Temple's inequality by Wick ordering in two dimensions

(a) A particle in two dimensions has H = −∇² + V with V = x⁴/2 + y⁴/2 + xy²/5 + x² + 4y² (ħ²/2m = 1). E₀ is its lowest energy. Enclose E₀ from the mean and variance of H in a Gaussian.
(b) As in (a), with V = x⁴/2 + y⁴/2 + xy² + x² + 4y².

Bounds are rounded outwards (lower ones down, upper ones up), and energy variances are rounded up. Gaps and percentages come from the rounded numbers as printed.

(a) The ground state is unchanged by every reversal of coordinates that keeps V; let E₁ be the next such level. With V₀ = 9x²/4 + 4y²,
  V − V₀ = (1/2)(x² − y²/5 − 5/4)² + (12/25)(y² − 15/32)² + (1/5)(xy + y/2)² + 3y²/20 − 227/256
V₀'s first such excited state is the one that grows as x times its Gaussian, at 3/2 + 2 + 3 = 13/2, so E₁ ≥ 13/2 − 227/256 > 28/5 = ρ. If E₁ ≥ ρ, then (H − E₀)(H − ρ) ≥ 0, so a state of mean energy η < ρ and variance σ² gives Temple's bounds η − σ²/(ρ − η) ≤ E₀ ≤ η.

If a Gaussian φ² gives x the variance α, the Wick powers :x²: = x² − α, :x³: = x³ − 3αx and :x⁴: = x⁴ − 6αx² + 3α² are orthogonal, with ⟨(:xⁿ:)²⟩ = n!αⁿ. Mixed powers are their products. In them, the constant term of Hφ/φ is η and the rest gives σ².

Take φ = e^(−3x²/4 − y²), with variances (1/3, 1/4). Then
  Hφ/φ = x⁴/2 + y⁴/2 + xy²/5 − 5x²/4 + 7/2
    = (1/2):x⁴: + (1/2):y⁴: + (1/5):xy²: − (1/4):x²: + (3/4):y²: + (1/20):x: + 107/32
  σ² = (1/2)²(8/27) + (1/2)²(3/32) + (1/5)²(1/24) + (1/4)²(2/9) + (3/4)²(1/8) + (1/20)²(1/3) ≤ 0.185
with 40% of that from :x⁴:. So η = 107/32 and E₀ ≥ 107/32 − 0.185/(28/5 − 107/32) > 3.261.

Take φ = e^(−3x²/4 − 9y²/8), with variances (1/3, 2/9). Then
  Hφ/φ = x⁴/2 + y⁴/2 + xy²/5 − 5x²/4 − 17y²/16 + 15/4
    = (1/2):x⁴: + (1/2):y⁴: + (1/5):xy²: − (1/4):x²: − (19/48):y²: + (2/45):x: + 721/216
  σ² = (1/2)²(8/27) + (1/2)²(128/2187) + (1/5)²(8/243) + (1/4)²(2/9) + (19/48)²(8/81) + (2/45)²(1/3) ≤ 0.121
with 61% of that from :x⁴:. So η = 721/216 and E₀ ≥ 721/216 − 0.121/(28/5 − 721/216) > 3.284.

So 3.284 ≤ E₀ ≤ 3.338, a gap of 1.6% of the zero-point energy. Numerically (uncertified) E₀ ≈ 3.3269. On the same scale the lower bounds 3.261 and 3.284 miss it by 2.0% and 1.3%, and the upper bounds 3.344 and 3.338 by 0.51% and 0.33%.

(b) With V₀ = 16x²/9 + 25y²/9,
  V − V₀ = (1/2)(x² − y²/2 − 7/9)² + (3/8)(y² − 2/9)² + (1/2)(xy + y)² + y²/2 − 26/81
V₀'s first such excited state is the one that grows as x times its Gaussian, at 4/3 + 5/3 + 8/3 = 17/3, so E₁ ≥ 17/3 − 26/81 > 53/10 = ρ.

Take φ = e^(−x² − y²), with variances (1/4, 1/4). Then
  Hφ/φ = x⁴/2 + y⁴/2 + xy² − 3x² + 4
    = (1/2):x⁴: + (1/2):y⁴: + :xy²: − (9/4):x²: + (3/4):y²: + (1/4):x: + 55/16
  σ² = (1/2)²(3/32) + (1/2)²(3/32) + (1/32) + (9/4)²(1/8) + (3/4)²(1/8) + (1/4)²(1/4) ≤ 0.797
with 79% of that from :x²:. So η = 55/16 and E₀ ≥ 55/16 − 0.797/(53/10 − 55/16) > 3.009.

Take φ = e^(−3x²/4 − 9y²/8), with variances (1/3, 2/9). Then
  Hφ/φ = x⁴/2 + y⁴/2 + xy² − 5x²/4 − 17y²/16 + 15/4
    = (1/2):x⁴: + (1/2):y⁴: + :xy²: − (1/4):x²: − (19/48):y²: + (2/9):x: + 721/216
  σ² = (1/2)²(8/27) + (1/2)²(128/2187) + (8/243) + (1/4)²(2/9) + (19/48)²(8/81) + (2/9)²(1/3) ≤ 0.168
with 44% of that from :x⁴:. So η = 721/216 and E₀ ≥ 721/216 − 0.168/(53/10 − 721/216) > 3.252.

So 3.252 ≤ E₀ ≤ 3.338, a gap of 2.6% of the zero-point energy. Numerically (uncertified) E₀ ≈ 3.3173. On the same scale the lower bounds 3.009 and 3.252 miss it by 9.3% and 2.0%, and the upper bounds 3.438 and 3.338 by 3.6% and 0.62%.